Classical Heisenberg spins on the maple-leaf lattice, with J₁, J₁′, J₁″ and J₂′

The infinite maple-leaf lattice consists of the integer points (x, y) with x + 3y not divisible by 7, with metric R² = x² + xy + y². Each site has a classical unit vector S in three dimensions, and H = Σ J Sᵢ·Sⱼ, counting each pair once, with couplings labelled by symmetry class.

class | R² | example | pairs per site
1 | 1 | (1,0) to (2,0) | 1
1′ | 1 | (1,0) to (0,1) | 1
1″ | 1 | (0,1) to (1,1) | 1/2
2′ | 3 | (2,0) to (0,1) | 1

Bound the ground-state energy per site, E₀, for (J₁, J₁′, J₁″, J₂′) = (−20, −16, 4, −7), (−12, −7, −7, 7), (10, 9, −8, 3) and (20, 5, 19, 8).

Decimal bounds are rounded outwards (lower ones down, upper ones up). The field that saturates the spins is rounded up, and gaps come from the printed bounds.

The Luttinger–Tisza method relaxes |S| = 1 on every site to ⟨|S|²⟩ = 1 on average. The energy is then a quadratic form in Fourier modes, so E₀ ≥ min λ(k), where λ is the lowest eigenvalue of Λ = ½ Σ J e^(ik·r), summed over the separations r from one sublattice to another. Here k·r = ux + vy, and the sublattices are those of (0,1), (0,2), (2,0), (2,1), (1,0) and (1,1). The nonzero upper entries are
Λ₁₂ = Λ₅₆ = (1/2)J₁ e^(iv)
Λ₁₃ = Λ₄₆ = (1/2)J₁′ e^(−iu) + (1/2)J₂′ e^(i(2u−v))
Λ₁₄ = Λ₃₆ = (1/2)J₁ e^(i(−u+v))
Λ₁₅ = Λ₂₆ = (1/2)J₁′ e^(i(u−v)) + (1/2)J₂′ e^(i(−u+2v))
Λ₁₆ = (1/2)J₁″ e^(iu)
Λ₂₃ = Λ₄₅ = (1/2)J₁′ e^(iv) + (1/2)J₂′ e^(i(−u−v))
Λ₂₄ = Λ₃₅ = (1/2)J₁ e^(−iu)
Λ₂₅ = (1/2)J₁″ e^(i(−u+v))
Λ₃₄ = (1/2)J₁″ e^(iv)

Symmetric points of the zone, with some exact eigenvalues, are:
k₁ = (0°, 0°): (2J₁ − 2J₁′ − J₁″ − 2J₂′)/2, (J₁″ − J₁ − J₁′ − J₂′)/2 (×2), (J₁′ + J₂′ − J₁ − J₁″)/2 (×2), (2J₁ + 2J₁′ + J₁″ + 2J₂′)/2
k₂ = (51.4°, −25.7°)
k₃ = (85.7°, 17.1°)

For (−20, −16, 4, −7), in terms of each class's mean C = ⟨Sᵢ·Sⱼ⟩, the energy per site is E = −20C₁ − 16C₁′ + 2C₁″ − 7C₂′ ≥ −45. A squared sum of the spins a, b, c, … of a cluster is never negative, and averaging it over the cluster's symmetry images constrains these means. Brackets give the classes of its pairs. Elaborate squares can do better than simple ones, but are listed only where they match the best bound from λ.
On the triangle a (2,0), b (0,1), c (1,1) [ac in class 1; bc in 1″; ab in 2′], ⟨|2a − b − c|²⟩ = 6 − 4C₁ + 2C₁″ − 4C₂′, so L₁ = 3 − 2C₁ + C₁″ − 2C₂′ ≥ 0. So E + 41 = 2L₁ + 16(1 − C₁) + 16(1 − C₁′) + 3(1 − C₂′) ≥ 0.
In floating point, λ = −41, −27.5715, −20.9452 at the symmetric points. The least found is −41, at k₁.
Collinear spins at azimuth k·r + φ on the site at r (one φ for each sublattice), with k = (0°, 0°), φ = (0°, 0°, 0°, 0°, 0°, 0°), all at polar angle 90° (as whenever none is given), have C = (1, 1, 1, 1) and E = −41. So E₀ = −41. Relative to the size of the upper bound, the gaps were 9.8% (bonds) and 0 (squares).

For (−12, −7, −7, 7), E = −12C₁ − 7C₁′ − (7/2)C₁″ + 7C₂′ ≥ −59/2.
On the triangle a (1,0), b (2,0), c (0,1) [ab in 1; ac in 1′; bc in 2′], ⟨|2a − b − c|²⟩ = 6 − 4C₁ − 4C₁′ + 2C₂′, so L₂ = 3 − 2C₁ − 2C₁′ + C₂′ ≥ 0.
On the rhombus a (1,0), b (2,0), c (0,1), d (1,1) [ab, ad, bd in 1; ac in 1′; cd in 1″; bc in 2′], ⟨|a − b − c + d|²⟩ = 4 − 2C₁ − 2C₁′ − 2C₁″ + 2C₂′, so L₃ = 2 − C₁ − C₁′ − C₁″ + C₂′ ≥ 0.
On the sites of L₃, L₄ = ⟨|2b + c − a − d|²⟩ = 7 − 6C₁ − 2C₁′ − 2C₁″ + 4C₂′ ≥ 0. So E + 131/8 = (7/4)L₂ + (7/4)L₃ + (7/8)L₄ + (3/2)(1 − C₁) ≥ 0.
Here λ = −31/2, −15.0519, −14.4018 at the symmetric points. The least found is −15.5417, at k = (18.5°, −14.7°). A grid of N steps along each reciprocal period misses at most B(2π/N)²/8, where B sums bounds on Λ's second derivatives in those phases. With B = 526/49, the grids N = 8, 64, 8192 (refined only where needed, in interval arithmetic) have the least λ = −15.5416, −15.5417, −15.54167, and so prove E₀ ≥ −16.37, −15.555, −15.5417, in 20 s. The eigenvector there would need |S|² = (1.07, 0.88, 1.05, 1.05, 0.88, 1.07) on the sublattices.
Coplanar spins with k = (−3.6°, −23.5°), φ = (0°, 9.5°, 6.9°, 2.7°, 0.1°, 9.6°) have C = (0.9747, 0.9403, 0.9173, 0.8523) and E ≤ −15.5229. So −15.5417 ≤ E₀ ≤ −15.5229. The gaps were 90% (bonds), 5.5% (squares) and 0.12% (Luttinger–Tisza).

For (10, 9, −8, 3), E = 10C₁ + 9C₁′ − 4C₁″ + 3C₂′ ≥ −26.
On (1,0), (2,0), (1,1) [all pairs in class 1], ⟨|a + b + c|²⟩ = 3 + 6C₁, so L₅ = 1 + 2C₁ ≥ 0.
On the sites of L₃, L₆ = ⟨|2a + b + c + d|²⟩ = 7 + 10C₁ + 4C₁′ + 2C₁″ + 2C₂′ ≥ 0.
On (1,0), (0,1), (1,1) [ac in 1; ab in 1′; bc in 1″], ⟨|a + 2b − c|²⟩ = 6 − 2C₁ + 4C₁′ − 4C₁″, so L₇ = 3 − C₁ + 2C₁′ − 2C₁″ ≥ 0.
On the sites of L₂, L₈ = ⟨|a + b + c|²⟩ = 3 + 2C₁ + 2C₁′ + 2C₂′ ≥ 0. So E + 67/4 = (11/4)L₅ + (1/2)L₆ + (5/2)L₇ + L₈ ≥ 0.
Here λ = −15, −16.0092, −16.2694 at the symmetric points. The least found is −16.2694, at k₃. With B = 372/49, the grids N = 8, 64, 8192 have the least λ = −16.2339, −16.2688, −16.2694, and so prove E₀ ≥ −16.82, −16.2780, −16.2695, in 0.1 s.
Coplanar spins with k = (85.7°, 17.1°), φ = (0°, 102.9°, −61.7°, −51.4°, 144°, −113.2°) have C = (−0.50000, −0.84308, 0.88728, −0.04420) and E ≤ −16.2694. So −16.2695 ≤ E₀ ≤ −16.2694. The gaps were 60% (bonds), 3.0% (squares) and 0.00061% (Luttinger–Tisza, all from the grid and rounding). The lower bound used only ⟨|S|²⟩ = 1, so it holds for every mode. The uniform mode has eigenvalue 18, so at magnetization M, E ≥ −16.2695 + 34.2695M², and a field h ≥ 68.54, which adds −hM, saturates the spins.

For (20, 5, 19, 8), E = 20C₁ + 5C₁′ + (19/2)C₁″ + 8C₂′ ≥ −85/2.
On the sites of L₃, L₉ = ⟨|a + b + c + 2d|²⟩ = 7 + 10C₁ + 2C₁′ + 4C₁″ + 2C₂′ ≥ 0.
On the sites of L₃, ⟨|a + b + c + d|²⟩ = 4 + 6C₁ + 2C₁′ + 2C₁″ + 2C₂′, so L₁₀ = 2 + 3C₁ + C₁′ + C₁″ + C₂′ ≥ 0.
On the sites of L₁, L₁₁ = ⟨|a + b + c|²⟩ = 3 + 2C₁ + 2C₁″ + 2C₂′ ≥ 0. So E + 33/2 = (1/2)L₉ + 4L₁₀ + (3/2)L₁₁ + (1/2)(1 + C₁″) ≥ 0.
Here λ = −13, −14.9940, −14.7294 at the symmetric points. The least found is −15.0508, at k = (62.9°, −1.2°). With B = 669/49, the grids N = 8, 64, 8192 have the least λ = −15.0411, −15.0508, −15.0508, and so prove E₀ ≥ −16.1, −15.068, −15.0509, in 10 s. The eigenvector there would need |S|² = (0.695, 0.194, 2.111, 2.111, 0.194, 0.695) on the sublattices.
Coplanar spins with k = (73.8°, 3.2°), φ = (0°, 174.2°, 5.5°, 166.2°, −2.5°, 171.7°) have C = (−0.3180, −0.0751, −0.5871, −0.3110) and E ≤ −14.8009. Noncoplanar spins, optimized in the 24-site cell with periods (6,−2), (2,4) (directions not listed), have C = (−0.33736, 0.18114, −0.56564, −0.47236) and E ≤ −14.9939. So −15.0509 ≤ E₀ ≤ −14.9939. The gaps were 183% (bonds), 10% (squares) and 0.38% (Luttinger–Tisza).